A ring of 14 squares around 1/4 of a flux quantum

· A B C D E F
· G ○ H · · ·
I J K L · · ·
M N · · · · ·

A flux f = 1/4 threads the hole ○, and the lettered unit squares are field-free, with Neumann walls. Bound the lowest eigenvalue λ₁ of the continuum magnetic Laplacian.

Bounds, including those on the difference between two levels, are rounded outwards (lower ones down, upper ones up). Gaps and that difference come from the printed bounds.

For an upper bound, let ψ have constant modulus, and let its phase change only across the strips from the hole to the outside: B, G, H and K of length 1. They add like resistors, to Σ1/length = 4, so λ₁ ≤ (π/2)²/(14×4) ≤ 0.0441.

From below, split ψ into its means on the squares and a remainder, which costs at least π². That gives 1/λ₁ ≤ 1/a + 1/π², where a is the lowest level of the squares' graph Laplacian, with the phase π/2 on JK. Less 0.021, that matrix has these Gaussian pivots:

square | neighbours | diagonal | pivot
A | B G | 1.979 | 1.979
B | A C | 1.979 | 1.474
C | B D H | 2.979 | 2.300
D | C E | 1.979 | 1.544
E | D F | 1.979 | 1.331
F | E | 0.979 | 0.228
G | A J | 1.979 | 1.205
H | C L | 1.979 | 1.102
I | J M | 1.979 | 1.979
J | G I K N | 3.979 | 2.595
K | J L | 1.979 | 1.594
L | H K | 1.979 | 0.423
M | I N | 1.979 | 1.310
N | J M | 1.979 | 0.0011

All 14 are positive, so a > 0.021 and λ₁ ≥ 0.0209. On Crouzeix–Raviart triangles of diameter h:

h | edges | Liu's bound | linear Ritz | gap/Ritz | time
1 | 97 | 0.0240 | 0.0320 | 25% | 20 ms
1/2 | 362 | 0.0258 | 0.0291 | 11% | 30 ms
1/4 | 1396 | 0.0266 | 0.0280 | 5.0% | 50 ms
1/8 | 5480 | 0.02703 | 0.02754 | 1.9% | 0.2 s

Given Liu's bound on a higher level, Lehmann–Goerisch with quartic elements encloses two.

f | graph bound | given | λ₁ | λ₂ | strips' bound
1/12 | 0.00242 | λ₃ ≥ 0.456 | 0.003179 to 0.003180 | 0.1569 to 0.1570 | π²/2016 ≤ 0.00490
1/6 | 0.00959 | λ₃ ≥ 0.444 | 0.01249 to 0.01251 | 0.1520 to 0.1521 | π²/504 ≤ 0.0196
1/4 | 0.0209 | λ₃ ≥ 0.429 | 0.02727 to 0.02729 | 0.1433 to 0.1434 | π²/224 ≤ 0.0441
1/3 | 0.0358 | λ₃ ≥ 0.414 | 0.04629 to 0.04630 | 0.1305 to 0.1306 | π²/126 ≤ 0.0784
5/12 | 0.0530 | λ₃ ≥ 0.402 | 0.06752 to 0.06753 | 0.1139 to 0.1140 | 25π²/2016 ≤ 0.123
1/2 | 0.0672 | λ₃ ≥ 0.398 | 0.08326 to 0.08327 | 0.09987 to 0.09988 | π²/56 ≤ 0.177

At f = 1/2 they avoid crossing by 0.0166 to 0.0167, and the lower quartic state has these probabilities, in percent and uncertified:

   ·  1.6  4.5  9.3 16.6 24.1 28.6
   ·  0.2    ○  6.9    ·    ·    ·
 0.4  0.4  1.9  4.4    ·    ·    ·
 0.5  0.6    ·    ·    ·    ·    ·